Choosing operators to bound an observable: 4 electrons in 4 orbitals of CuB at 4.25 Å

CuB, with its nuclei 4.25 Å apart along z. We keep 4 electrons in 4 localized RHF/def2-TZVP orbitals, and freeze the other 30. Filled in the mean field: 1 = σ(Cu–B), 2 = s(B). Empty: 3 = p(B), 4 = σ*(Cu–B).

Let a_p and b_p remove an up and a down electron from orbital p, and E_pq = a_p†a_q + b_p†b_q. Then H = Σ h_pq E_pq + ½ Σ (pq|rs) (E_pq E_rs − δ_qr E_ps) is defined by these rounded integrals, with h_pq = h_qp and (pq|rs) = (qp|rs) = (rs|pq). Any others are set to zero. That can drop small repulsion integrals. With that and the rounding, this H is only a model of the active space. Energies are in millihartree.
h11 = −908, h22 = −1475, h33 = −1241, h44 = −919, h12 = −37, h14 = 289, h24 = 18
(11|11) = 234, (11|22) = 262, (11|33) = 254, (11|44) = 241, (22|22) = 471, (22|33) = 456, (22|44) = 293, (33|33) = 480, (33|44) = 280, (44|44) = 263
(12|12) = 37, (13|13) = 10, (14|14) = 102, (23|23) = 96, (24|24) = 49, (34|34) = 13
(11|12) = 14, (11|14) = −35, (11|24) = −14, (22|12) = −8, (22|14) = −148, (22|24) = 11, (33|12) = 2, (33|14) = −137, (44|12) = 9, (44|14) = −44, (44|24) = −11
(12|24) = −43, (13|23) = 3, (13|34) = −11, (14|24) = −2, (23|34) = −4

E₀ is the lowest energy of this finite-basis H for 4 electrons with total spin 0. ⟨H⟩ is linear in the moments γ_pq = ⟨E_pq⟩ and Γ(pq|rs) = ⟨E_pq E_rs⟩ − δ_qr γ_ps, the spin-free one- and two-electron reduced density matrices (RDMs). As H is real, we can take the state to be real, with γ_pq = γ_qp and Γ(pq|rs) = Γ(rs|pq) = Γ(qp|sr). Minimizing ⟨H⟩ over all values of the moments that meet a chosen set of necessary conditions is a semidefinite program, and gives a lower bound (the variational 2-RDM method, or bootstrap).

Our operators are the excitations E_pq, the triplet excitations M_pq = √6 b_p†a_q, the singlet pairs S_pq = b_q a_p + b_p a_q, the triplet pairs T_pq = √6 a_q a_p, the hole pairs S† and T†, and c_p = √2 a_p and c†. The square roots only clear fractions. Averaging a state over all directions of its spin leaves γ and Γ unchanged, so we always do so, for trial states too. Then γ and Γ determine the averages of our operators' products. Normal ordering gives
⟨M_pq†M_rs⟩ = 3δ_pr γ_qs − Γ(qp|rs) − 2Γ(qs|rp)
⟨S_pq†S_rs⟩ = Γ(pr|qs) + Γ(ps|qr)
For holes, add 2δ_pq w_rs + 2δ_rs w_pq − δ_ps w_rq − δ_rq w_ps to each Γ(pq|rs), where w = δ − γ.

The N-representability conditions that we impose are:
- Sum rules, two for the number of electrons and one for the total spin: Σ γ_pp = 4, Σ_r Γ(pq|rr) = 3γ_pq and Σ_r Γ(pr|rq) = 0.
- Box bounds: 0 ≤ γ_pp ≤ 2, 0 ≤ Γ(pp|qq) ≤ 4, and any other γ is within ±1 and Γ within ±2.
- ⟨A†A⟩ ≥ 0 for each single operator A above.
- The square O†O has ⟨O†O⟩ ≥ 0 for every real combination O of the operators in a chosen basis, so that their moment matrix ⟨A†B⟩ is positive semidefinite. It has a block for each type of operator, and the constant 1 counts as type E. Complete blocks give the P (S, T), Q (S†, T†) and G (E, M) conditions.

This H is small enough to diagonalize, so we do that first. To make a trial state, we take the main kets of the exact lowest state, and optimize and round their amplitudes. This trial state, which we don't normalize, gives an upper bound. In its kets, pq creates the singlet pair a_p†b_q† + a_q†b_p†, and pp creates a_p†b_p†.
ψ = 50|11 22⟩ − 30|22 44⟩ − 9|11 33⟩ + 6|33 44⟩ − 2|11 44⟩ − 2|12 44⟩
Its energy is U ≈ −3168.076, and its correlation energy, counted from its first ket, is 81. The orbitals hold 1.47, 1.93, 0.07 and 0.54 electrons, each rounded separately. By the gap we mean U minus the lower bound, and by a gain or loss a rise or fall of the lower bound. We also solve with complete blocks beforehand, and use that bound and E₀ to judge our progress and decide when to stop.

We want to bound X = Γ(14|14) in the lowest state with this number and spin. It is twice the amplitude for moving a pair between orbitals 1 and 4, and is −0.88 in ψ. That lowest state has ⟨H⟩ ≤ U, so we add that to the conditions, and find the least and the greatest X that they allow. We start from 23 operators, and drop 7 that add little to the energy's bound. That gives this basis:
Block E: all but E33

We first find the interval that complete blocks allow, so that we can stop if ours gets nearly as narrow. At each step we look for single operators or groups of up to three that would rule out the solution at either end, and shortlist them by cheap estimates that use ψ. We try each candidate by solving for both ends again, and keep the one that narrows the interval most per operator. Those that we show or work through are picked afterwards: the winner, the best for each end and for the energy, and a sample that favours the better ones. We give each with the lowest eigenvalue that its block would have at each end's solution, and with what it would gain for the energy's own lower bound. The ends are rounded outwards, and their rises and falls follow from the rounded ends. Choices are made before rounding, and ties or very near ties are broken arbitrarily. Gains, losses and computed bounds follow from the rounded gaps, so a very small gain or loss shows as zero. Moments, matrix entries, weights and other diagnostics are each rounded from unrounded values, so they can disagree in the last digits, or show as zero when small. Numbers are computed in floating point unless they are called proved. Proved bounds are also rounded outwards, and the proof rounds U up. By the minimizer we mean the optimal moments, taken near their analytic centre if they aren't unique.

Step 1. Now −2.00 ≤ X ≤ 0.59, and the gap is 56.4. We try 20 candidates, and show 8.
The solution with the least X has Γ(14|14) = −2 (−0.88 in ψ; coefficient 102 in ⟨H⟩, counting every term with this moment), Γ(11|44) = 1 (0.01 in ψ), γ11 = 1, γ44 = 1 and Γ(14|41) = 1. For O = M14 − M41,
⟨O†O⟩ = [3γ44 − 2Γ(11|44) − Γ(14|41)] + [3γ11 − 2Γ(11|44) − Γ(14|41)] + 6Γ(14|14) = 0.00 + 0.00 − 12.00 = −12.00, against 0.7 in ψ.
add | eigenvalue at the least X | at the greatest | rise of the least X | fall of the greatest | gain for the energy
M11, M44 | −0.14 | 0.22 | 0.00 | 0.00 | 0.0
M13, M43 | 0.55 | −0.69 | 0.00 | 0.10 | 0.1
M14, M33, M41 | −6.0 | −1.6 | 1.00 | 0.22 | 3.3
M14, M41 | −6.0 | 0.45 | 1.00 | 0.00 | 3.3
S11, S14 | 0.088 | −0.47 | 0.00 | 0.04 | 0.0
S13, S34 | 0.084 | −0.61 | 0.00 | 0.11 | 0.0
S14, S33 | 0.22 | −1.7 | 0.00 | 0.01 | 0.3
S22†, S33† | −1.0 | −0.35 | 0.00 | 0.03 | 10.8
We keep M14 and M41.

Step 2. Now −1.00 ≤ X ≤ 0.59, and the gap is 53.1. We try 14 candidates, and show 9.
The solution with the greatest X has Γ(14|14) = 0.58 (−0.88 in ψ; coefficient 102 in ⟨H⟩), Γ(13|34) = 0.73 (0.00 in ψ; coefficient −22 in ⟨H⟩), γ11 = 0.84, γ33 = 0.61, γ44 = 0.72, Γ(11|44) = 0.13, Γ(14|33) = 0.42, Γ(14|41) = −0.13 and Γ(33|33) = 0. For O = M33 + 0.9 M14 + 0.9 M41,
⟨O†O⟩ = [3γ33 − 3Γ(33|33)] + 0.81[3γ44 − 2Γ(11|44) − Γ(14|41)] + 0.81[3γ11 − 2Γ(11|44) − Γ(14|41)] − 3.6[2Γ(13|34) + Γ(14|33)] − 4.86Γ(14|14) = 1.83 + 1.64 + 1.94 − 6.77 − 2.82 = −4.18, against 9.1 in ψ.
add | at the least | at the greatest | rise | fall | energy
M11 | 0 | −2.3 | 0.00 | 0.04 | 0.5
M12 | −0.0032 | 0.42 | 0.00 | 0.00 | 0.0
M13, M34, M43 | 0 | −3.9 | 0.00 | 0.10 | 0.5
M21 | −0.015 | 0.30 | 0.00 | 0.00 | 0.1
M24 | −0.069 | 0.15 | 0.00 | 0.00 | 0.0
M33 | 0 | −1.6 | 0.00 | 0.22 | 0.0
S13, S34 | 0.13 | −0.61 | 0.00 | 0.11 | 0.0
S22, S33 | −1.0 | −0.24 | 0.00 | 0.03 | 4.5
S22†, S33† | −1.0 | −0.35 | 0.00 | 0.03 | 12.2
We keep M33, which flips the spin in p(B).

Step 3. Now −1.000 ≤ X ≤ 0.369, and the gap is 53.1. We try 14 candidates, and show 10.
The solution with the least X has Γ(23|23) = −1.07 (−0.36 in ψ; coefficient 96 in ⟨H⟩), Γ(22|22) = 1.38 and Γ(33|33) = 0.10. For O = S33 + 0.6 S22,
⟨O†O⟩ = 2Γ(33|33) + 0.72Γ(22|22) + 2.4Γ(23|23) = 0.20 + 0.99 − 2.57 = −1.38, against 0.66 in ψ.
add | at the least | at the greatest | rise | fall | energy
M21 | −0.016 | −0.16 | 0.000 | 0.003 | 0.2
M22 | 0 | −0.18 | 0.000 | 0.015 | 0.1
M24 | −0.071 | −0.16 | 0.000 | 0.002 | 0.1
M34, M43 | 0 | −2.5 | 0.000 | 0.006 | 0.5
M42 | −0.018 | −0.0026 | 0.000 | 0.000 | 0.1
M44 | −0.000018 | −0.38 | 0.000 | 0.004 | 1.2
S11, S33, S44 | −0.31 | −2.4 | 0.000 | 0.018 | 6.2
S22, S33 | −1.0 | −0.23 | 0.000 | 0.036 | 4.6
S14†, S22†, S33† | −1.2 | −0.60 | 0.000 | 0.033 | 13.8
S22†, S33† | −1.0 | −0.56 | 0.000 | 0.032 | 12.3
We keep S22 and S33.

Step 4. Now −1.000 ≤ X ≤ 0.333, and the gap is 48.5. We try 20 candidates, and show 9.
The solution with the greatest X has Γ(22|22) = 1.51 (1.93 in ψ) and γ33 = 0.84 (0.07 in ψ). For A = S22† and B = S33†,
⟨A†A⟩ = 4 − 4γ22 + 2Γ(22|22) = 0
⟨A†B⟩ = 2Γ(23|23) = −0.58, ⟨B†B⟩ = 4 − 4γ33 + 2Γ(33|33) = 0.75
So O = A + 0.5B has ⟨O†O⟩ = −0.39, against 0.39 in ψ.
add | at the least | at the greatest | rise | fall | energy
M13, M31 | 0 | −2.4 | 0.000 | 0.004 | 0.9
M22 | 0 | −0.11 | 0.000 | 0.009 | 0.2
M24 | −0.10 | −0.17 | 0.000 | 0.002 | 0.2
S11 | −0.041 | −2.0 | 0.000 | 0.006 | 1.5
S11, S14, S44 | −0.62 | −2.9 | 0.001 | 0.109 | 17.1
S24 | −0.0043 | −0.000010 | 0.000 | 0.000 | 0.0
S44 | −0.074 | −2.1 | 0.000 | 0.008 | 1.4
S14†, S22†, S33† | −0.44 | −0.37 | 0.000 | 0.019 | 11.8
S22†, S33† | 0.010 | −0.32 | 0.000 | 0.017 | 10.7
We keep S11, S14 and S44.

Step 5. Now −0.999 ≤ X ≤ 0.224, and the gap is 31.4. We try 17 candidates, and show 7.
The solution with the greatest X has γ33 = 0.83 (0.07 in ψ), Γ(22|22) = 1.65 (1.93 in ψ), γ22 = 1.81, Γ(23|23) = −0.30 and Γ(33|33) = 0.06. For O = S22† + 0.6 S33†,
⟨O†O⟩ = [4 − 4γ22 + 2Γ(22|22)] + 0.36[4 − 4γ33 + 2Γ(33|33)] + 2.4Γ(23|23) = 0.06 + 0.29 − 0.72 = −0.37, against 0.67 in ψ.
add | at the least | at the greatest | rise | fall | energy
M12 | −0.013 | −0.0017 | 0.000 | 0.000 | 0.0
M21 | −0.21 | −0.0021 | 0.000 | 0.000 | 0.0
M42 | −0.055 | −0.024 | 0.000 | 0.004 | 0.0
S24 | −0.12 | −0.0079 | 0.000 | 0.001 | 0.0
S11†, S22†, S44† | −0.056 | −0.59 | 0.001 | 0.017 | 4.5
S14†, S22† | −0.041 | 0.069 | 0.001 | 0.000 | 3.6
S22†, S33† | 0.0031 | −0.27 | 0.000 | 0.022 | 5.9
We keep S22† and S33†.

Step 6. Now −0.999 ≤ X ≤ 0.202, and the gap is 25.49. We try 22 candidates, and show 7.
The solution with the greatest X has Γ(12|12) = −0.36 (0.03 in ψ; coefficient 37 in ⟨H⟩), Γ(11|11) = 0.23 (1.47 in ψ), Γ(22|22) = 1.73 (1.93 in ψ), γ11 = 0.87 and γ22 = 1.804. For O = S22† + 0.6 S11†,
⟨O†O⟩ = [4 − 4γ22 + 2Γ(22|22)] + 0.36[4 − 4γ11 + 2Γ(11|11)] + 2.4Γ(12|12) = 0.24 + 0.35 − 0.86 = −0.27, against 0.60 in ψ.
add | at the least | at the greatest | rise | fall | energy
M12 | −0.013 | −0.00047 | 0.000 | 0.000 | 0.00
M22 | −0.0023 | −0.035 | 0.000 | 0.004 | 0.36
S11† | 0.0009 | −0.32 | 0.000 | 0.027 | 0.55
S11†, S14†, S44† | −0.14 | −0.64 | 0.011 | 0.067 | 14.50
S14† | −0.089 | −0.027 | 0.002 | 0.004 | 5.77
S14†, S24† | −0.27 | −0.045 | 0.003 | 0.005 | 5.93
S44† | −0.020 | −0.28 | 0.000 | 0.030 | 3.03
We keep S44†, which puts a singlet pair into σ*(Cu–B).

Step 7. Now −0.999 ≤ X ≤ 0.172, and the gap is 22.46. We try 20 candidates, and show 5.
The solution with the greatest X has γ14 = 0.38 (0.00 in ψ; coefficient 578 in ⟨H⟩) and Γ(11|11) = 0.28 (1.47 in ψ). For A = S14†, B = S11† and C = S44†,
⟨A†A⟩ = 2 − γ11 − γ44 + Γ(11|44) + Γ(14|41) = 0.62
⟨A†B⟩ = −2γ14 + 2Γ(11|14) = −0.83, ⟨B†B⟩ = 4 − 4γ11 + 2Γ(11|11) = 1.01
⟨A†C⟩ = −2γ14 + 2Γ(14|44) = −0.85, ⟨B†C⟩ = 2Γ(14|14) = 0.34, ⟨C†C⟩ = 4 − 4γ44 + 2Γ(44|44) = 2.63
So O = A + 0.7B + 0.2C has ⟨O†O⟩ = −0.19, against 0.14 in ψ.
add | at the least | at the greatest | rise | fall | energy
S11†, S12† | −0.37 | −0.26 | 0.002 | 0.020 | 2.81
S11†, S12†, S14† | −0.39 | −0.36 | 0.015 | 0.053 | 11.96
S11†, S14† | −0.14 | −0.25 | 0.011 | 0.037 | 11.47
S14† | −0.094 | −0.024 | 0.003 | 0.002 | 5.61
S24† | −0.028 | −0.034 | 0.000 | 0.001 | 0.29
We keep S11† and S14†.

Step 8. Now −0.988 ≤ X ≤ 0.135, and the gap is 10.99. We try 19 candidates, and show 6.
The solution with the greatest X has Γ(14|22) = 0.81 (0.00 in ψ; coefficient −296 in ⟨H⟩) and γ22 = 1.83 (1.93 in ψ). For A = M22, B = M14 and C = M42,
⟨A†A⟩ = 3γ22 − 3Γ(22|22) = 0
⟨A†B⟩ = −2Γ(12|24) − Γ(14|22) = −0.18, ⟨B†B⟩ = 3γ44 − 2Γ(11|44) − Γ(14|41) = 1.31
⟨A†C⟩ = −3Γ(22|24) = 0.52, ⟨B†C⟩ = −3Γ(14|24) = 0.37, ⟨C†C⟩ = 3γ22 − 2Γ(22|44) − Γ(24|42) = 4.44
So O = A + 0.2B − 0.1C has ⟨O†O⟩ = −0.094, against 0.12 in ψ.
add | at the least | at the greatest | rise | fall | energy
M22, M24 | −0.44 | −0.25 | 0.006 | 0.029 | 0.84
M22, M42 | −0.037 | −0.21 | 0.005 | 0.043 | 1.70
M44 | −0.069 | −0.0067 | 0.001 | 0.000 | 0.08
S24 | −0.14 | −0.12 | 0.005 | 0.013 | 0.45
T14, T24 | −0.035 | 0.19 | 0.007 | 0.000 | 0.00
T13†, T23†, T34† | −0.041 | 0.16 | 0.008 | 0.000 | 0.00
We keep M22 and M42.

Step 9. Now −0.983 ≤ X ≤ 0.092, and the gap is 9.29. We try 17 candidates, and show 8.
The solution with the greatest X has Γ(22|44) = 0.708 (1.02 in ψ), Γ(12|14) = 0.148 (0.00 in ψ; coefficient 0 in ⟨H⟩), γ11 = 0.88, γ22 = 1.838, γ44 = 0.487, Γ(11|11) = 0.39 and Γ(24|42) = −0.383. For O = S24† − 0.2 S11†,
⟨O†O⟩ = [2 − γ22 − γ44 + Γ(22|44) + Γ(24|42)] + 0.04[4 − 4γ11 + 2Γ(11|11)] − 0.8Γ(12|14) = 0.000 + 0.050 − 0.118 = −0.068, against 0.088 in ψ.
add | at the least | at the greatest | rise | fall | energy
M11, M21, M24 | −0.31 | −0.37 | 0.010 | 0.014 | 1.52
M12 | −0.082 | −0.11 | 0.011 | 0.025 | 1.71
M24 | −0.19 | −0.088 | 0.004 | 0.006 | 0.03
S24 | −0.062 | −0.10 | 0.008 | 0.006 | 1.06
S12† | −0.20 | −0.14 | 0.005 | 0.004 | 1.28
S12†, S24† | −0.20 | −0.28 | 0.007 | 0.036 | 2.03
S24† | −0.14 | −0.16 | 0.006 | 0.006 | 1.52
T13†, T23† | −0.043 | 0.19 | 0.008 | 0.000 | 0.00
We keep M12, which moves an electron from s(B) to σ(Cu–B) and flips its spin.

We have added 16 operators. We stop here to keep the program small. A greedy search for the energy's bound, in which we allow larger groups, would have added M12, M14, M22, M42, S11, S14, S22, S33, S44, S11†, S12†, S14†, S22†, S24†, S33† and S44† instead.
basis | least X | greatest X | energy's gap
chosen for X | −0.98 | 0.07 | 7.58
chosen for the energy | −0.97 | 0.08 | 4.35
complete | −0.95 | −0.01 | 3.78

For a proof, we bound H + fX from below with our basis, where 1/|f| is about the multiplier of the energy condition at each end. The certificates, rounded to rational numbers and verified in exact arithmetic, prove that in every state with this number and spin:
⟨H⟩ + 140X ≥ −3304.1, so ⟨H⟩ ≤ −3168.0 gives X ≥ −0.98.
⟨H⟩ − 85X ≥ −3173.8, so ⟨H⟩ ≤ −3168.0 gives X ≤ 0.07.
So we have proved −0.98 ≤ X ≤ 0.07 in the lowest state of this H with this number and spin. The exact state from our earlier diagonalization has X ≈ −0.88.